The saturation field of a spin-½ Heisenberg strip with three sites, ten squares and six hexagons per cell

Each cell n ∈ ℤ has spins aₙ, bₙ and cₙ of length ½ (ħ = 1), and

H = H₀ − h Sᶻ_total, with H₀ = Σₙ [aₙ·bₙ + bₙ·cₙ₊₁ − aₙ·cₙ + aₙ·aₙ₊₁ + cₙ·cₙ₊₁ + bₙ·bₙ₊₁ + cₙ·aₙ₊₂].

Bracket h_sat, the least h at which the polarized state is a ground state.

Upper bounds are rounded up.

The polarized state has ⟨H₀⟩ = 6 × 1/4 − 1/4 = 1.25 per cell. A magnon (one spin lowered by a step) of momentum k costs an eigenvalue of h + T, where the Hermitian matrix T has

T_aa = −1.5 + cos k, T_bb = −2 + cos k, T_cc = −1.5 + cos k, T_ab = 0.5, T_ac = −0.5 + 0.5 e^(−2ik), T_bc = 0.5 e^(ik).

With u = cos k, det(h + T) = h³ + 3uh² − 5h² + 4u²h − 10uh + 6.75h + 3u³ − 7u² + 5.75u − 1.75. This is h(h − 1.5)(h − 0.5) at k = 0 and (h − 2)(h − 3.5)(h − 2.5) at k = π. Over all k, the largest root in h occurs at k = π. Below it a magnon lowers the energy, so h_sat ≥ h₁ = 3.5, where det(h + T) = 3(u + 1)(u² + (4/3)u + 7/6).

For each spin let ν = ½ − Sᶻ and β = S⁺. Then, summing the quadratic form over sites, H = const + β†(h + T)β + V, with

V = Σₙ [ν(aₙ)ν(bₙ) + ν(bₙ)ν(cₙ₊₁) − ν(aₙ)ν(cₙ) + ν(aₙ)ν(aₙ₊₁) + ν(cₙ)ν(cₙ₊₁) + ν(bₙ)ν(bₙ₊₁) + ν(cₙ)ν(aₙ₊₂)].

Magnons attract through ν(aₙ)ν(cₙ), so h₁ might not suffice.

From above, H is the sum of the translates of

K = a₂·b₂ + b₁·c₂ − a₂·c₂ + a₂·a₃ + c₁·c₂ + b₁·b₂ + c₁·a₃ − h[(1/2) (aᶻ₂ + aᶻ₃ + bᶻ₁ + bᶻ₂ + cᶻ₁ + cᶻ₂)],

whose polarized state lies below all its states with 1, 2, 3 and 4 magnons beyond h ≈ 3.562, 3.372, 2.608 and 1.686 respectively (no larger number needs more than the highest of these), so h_sat ≤ 3.562. Adding to K the best terms that cancel between translates gives 3.50001.

So 3.5 ≤ h_sat ≤ 3.50001, which is within 0.00001 of h₁. The upper bound comes from K with the best terms added, by a separate certificate that is not printed.

With coupling g on aₙ·bₙ + bₙ·cₙ₊₁ + aₙ·aₙ₊₁ + cₙ·cₙ₊₁ + bₙ·bₙ₊₁ + cₙ·aₙ₊₂, the cluster c₁…a₄ confirms each h₁ as h_sat to 0.00001:

g | h₁ | reached at
0.25 | (5 + √57)/16 ≈ 0.7844 | k = π
0.5 | (9 + √17)/8 ≈ 1.6404 | k = π
1.5 | (35 + √73)/8 ≈ 5.4430 | k = π
2 | 6 + √2 ≈ 7.4142 | k = π
3 | (37 + √73)/4 ≈ 11.3860 | k = π